Casimir inequalities for the spin-1 Heisenberg dimer–plaquette chain

Each cell n ∈ ℤ has spins aₙ, bₙ, cₙ and dₙ of length 1 (ħ = 1), and

H = Σₙ [4 (aₙ·bₙ + aₙ·cₙ + bₙ·dₙ + cₙ·dₙ) + 2 bₙ·cₙ + dₙ·aₙ₊₁].

Bound the ground-state energy per cell, e, in exact rationals by adding angular momenta.

Bounds and percentage ranges are rounded outwards (lower ends down, upper ends up). The gap and percentages come from the printed bounds.

Averaged over n, let x = ⟨aₙ·bₙ + aₙ·cₙ + bₙ·dₙ + cₙ·dₙ⟩/4, y = ⟨bₙ·cₙ⟩ and z = ⟨dₙ·aₙ₊₁⟩, so that e = 16x + 2y + z. A block here is two groups of spins, with one coupling inside each and one between them. The pairs in a group of total length A add up to [A(A + 1) − Σs(s + 1)]/2, and groups of lengths A ≥ B have a scalar product in [−B(A + 1), AB]. A block's lowest level, averaged over its images under the lattice's symmetries, is a linear inequality on the means, and a linear program combines these.

Single bonds give x ≥ −2, y ≥ −2 and z ≥ −2, so e ≥ −32 − 4 − 2 = −38.

Blocks of three spins:
- a₁·(b₁ + c₁) ≥ −1×(2 + 1), so x ≥ −3/2 (the last optimum had −2).
- With b₁ + c₁ of length 0, 1 or 2, 2 a₁·(b₁ + c₁) + b₁·c₁ is at least 0 − 2 = −2, −4 − 1 = −5 or −6 + 1 = −5, so 4x + y ≥ −5 (was −10).
- d₁·(c₁ + a₂) ≥ −1×(2 + 1), so x + z ≥ −3 (was −4).
Then e = 7x + 2(4x + y) + (x + z) ≥ −21/2 − 10 − 3 = −47/2 = −23.5. An optimal point is x = −3/2, y = 1, z = −3/2.

Blocks of four spins:
- d₁·(b₁ + c₁ + a₂) ≥ −1×(3 + 1), so 2x + z ≥ −4 (was −9/2).
Then e = 6x + 2(4x + y) + (2x + z) ≥ −9 − 10 − 4 = −23. An optimal point is x = −3/2, y = 1, z = −1. Such blocks of five or six gain nothing in x, y and z alone.

All two-group blocks of up to six among seven consecutive spins (ordered a₁, b₁, c₁, d₁, a₂, …), with 11 unknowns, stay at −23.

From above, take products of blocks in which two groups at full length are coupled to their least total spin. The projection theorem gives the moments, and a bond between blocks has their product. Periods of 1 and 2 cells were searched.
- Single spins, repeated every two cells: point a₁, d₁, b₂, c₂ up and b₁, c₁, a₂, d₂ down. Then x = −1, y = 1 and z = −1, so e ≤ −15.
- Pairs, repeated every cell: couple a₁ with b₁ to a singlet, so that ⟨a₁·b₁⟩ = −2; likewise c₁ with d₁. Then x = (−2×2 + 2×0)/4 = −1, y = 0 and z = 0, so e ≤ −16.
- Up to five spins, repeated every cell: couple a₁ + d₁ (spin 2) with b₁ + c₁ (spin 2) to a singlet, so that, for example, ⟨a₁·b₁⟩ = −3/2. Then x = −3/2, y = 1 and z = 0, so e ≤ −22.

Numerically, locally translation-invariant density matrices on 7 spins certify e ≥ −22.198 (0.5 s for the best cluster tried), and a matrix-product state of bond dimension 32 certifies e ≤ −22.132 (0.8 s). The gap between the rational bounds −23 and −22 is 1.00, about 4.5% of |e| ≈ 22.132. By the numerical bounds, the rational lower bound's own error is 80 to 87% of that gap.

The matrix-product state has x = −1.4915, y = 1.0000 and z = −0.2689 (uncertified). Its excess over −23 is the sum of each inequality's slack times its multiplier:

inequality | slack | multiplier | product
x ≥ −3/2 | 0.0085 | 6 | 0.0510
4x + y ≥ −5 | 0.0340 | 2 | 0.0680
2x + z ≥ −4 | 0.7481 | 1 | 0.7481

These products, from the rounded means, add up to 0.8671.

With coupling J on the z bonds, e = 16x + 2y + Jz. Other blocks then matter too:
- With b₁ + c₁ of length 0, 1 or 2, 2 (a₁ + d₁)·(b₁ + c₁) + 3 b₁·c₁ is at least 0 − 6 = −6, −6 − 3 = −9 or −12 + 3 = −9, so 8x + 3y ≥ −9.

J | optimal x, y, z | e ≥
0 to 16/3 | −3/2, 1, −1 | −22 − J
16/3 to 16 | −1, −1/3, −2 | −50/3 − 2J